A particle in a polyiamond of 16 triangles

·· ·· ·· ·· ·· ▲A ··
·· ▼B ▲C ▼D ▲E ▼F ▲G
▼H ▲I ▼J ▲K ▼L ·· ▼M
▲N ▼O ·· ▼P ·· ·· ··

These equilateral triangles of side 1 are joined along their common edges. Bound the lowest eigenvalue λ₁ of the continuum −∇² with hard walls. Which corners limit the accuracy?

Bounds are rounded outwards (lower ones down, upper ones up), and the tabulated levels μ are rounded down. Gaps come from the printed bounds.

The area is 4√3, so Faber–Krahn gives λ₁ ≥ 2.622. Along the three lattice directions, chord lengths ℓ are at most (3, 3, 3) in C, J and K; (3, 3, 2) in D, E, F, I and L; (3, 3, 1) in B and P. Each chord costs at least π²/ℓ², |∇ψ|² is 2/3 of the three squared derivatives' sum, and no triangle, listed or not, has a smaller Σ1/ℓ² than the first, so λ₁ ≥ (2π²/3)(1/9 + 1/9 + 1/9) ≥ 2.193.

Crouzeix–Raviart functions are linear on each triangle and match only at edge midpoints. Their lowest level μ obeys μu = 16u − 4s, where s sums u over the other edges of an edge's two triangles. By Collatz–Wielandt, the largest s/u for any positive u on the 16 inner edges bounds μ from below:

edge | u | s | s/u ≤
AF | 22 | 44 + 24 = 68 | 3.091
BC | 43 | 54 + 81 = 135 | 3.140
CD | 54 | 43 + 81 + 46 = 170 | 3.149
CJ | 81 | 43 + 54 + 77 + 81 = 255 | 3.149
DE | 46 | 54 + 44 + 46 = 144 | 3.131
EF | 44 | 22 + 46 + 46 + 24 = 138 | 3.137
EL | 46 | 46 + 44 + 54 = 144 | 3.131
FG | 24 | 22 + 44 + 8 = 74 | 3.084
GM | 8 | 24 | 3.000
HI | 38 | 77 + 41 = 118 | 3.106
IJ | 77 | 81 + 38 + 41 + 81 = 241 | 3.130
IO | 41 | 38 + 77 + 14 = 129 | 3.147
JK | 81 | 81 + 77 + 54 + 43 = 255 | 3.149
KL | 54 | 46 + 81 + 43 = 170 | 3.149
KP | 43 | 81 + 54 = 135 | 3.140
NO | 14 | 41 | 2.929

So μ ≥ 16 − 4×85/27 = 92/27, from CD, CJ, JK and KL. Liu's bound 1/λ₁ ≤ 1/μ + (0.1893h)² allows for what such functions miss on triangles of side h. With h = 1 it gives λ₁ ≥ 3.036. From above, take a continuous piecewise linear ψ with these values on the lattice with h = 1/2, where dots lie on the wall:

                         ·
                       ·   ·
     ·   ·   ·   ·   ·   2   ·
       ·   6  12  12   7   2   ·
 ·   ·   ·  14  18  12   ·   1   ·
   ·   3   8  14  12   ·   ·   ·
     ·   3   ·   6   ·       ·
   ·   1   ·   ·   ·
 ·   ·   ·       ·

With Σψ² = 1505 and Σψψ′ = 3130 over neighbouring pairs, λ₁ ≤ 32(4515 − 3130)/(4515 + 3130) ≤ 5.798. On finer meshes, the same two methods give:

h | edges | μ | lower | upper | gap/upper | time
1/2 | 80 | 4.326 | 4.164 | 5.787 | 28% | 9 ms
1/4 | 352 | 4.66839 | 4.620 | 5.187 | 11% | 20 ms
1/8 | 1472 | 4.801 | 4.788 | 5.000 | 4.2% | 40 ms
1/16 | 6016 | 4.8548 | 4.851 | 4.935 | 1.7% | 0.3 s (also bounding λ₂ to λ₅)

The finest mesh also proves λ₂ ≥ ρ = 9. For a normalized trial state u of energy Λ < ρ and a field σ with div σ = −Λu, let η² = ∫|σ − ∇u|². Lehmann–Goerisch gives 1/λ₁ ≤ 1/Λ + ρη²/(Λ²(ρ − Λ)).

degree | triangles | η² | lower | upper Λ | gap/upper | time
2 | 64 | 0.15 | 4.68 | 5.00 | 6.4% | 10 ms
4 | 64 | 0.038 | 4.833 | 4.9162 | 1.7% | 20 ms
2 | 164, graded | 0.024 | 4.862 | 4.915 | 1.1% | 20 ms
4 | 264, graded | 0.000182 | 4.89237 | 4.892777 | 0.0083% | 60 ms

At a corner of angle θ, ψ grows as r to the power 180°/θ. With degree 4 and no grading, the small triangles that touch singular corners hold these shares of η²:

corner shared by | angle | exponent | share
IJKOP | 300° | 3/5 | 41.6%
BCHIJ | 300° | 3/5 | 41.1%
EFGLM | 300° | 3/5 | 13.0%
ADEF | 240° | 3/4 | 3.2%
HINO | 240° | 3/4 | 0.7%
the other two together | – | – | <0.1%

The rest of the mesh holds 0.4%.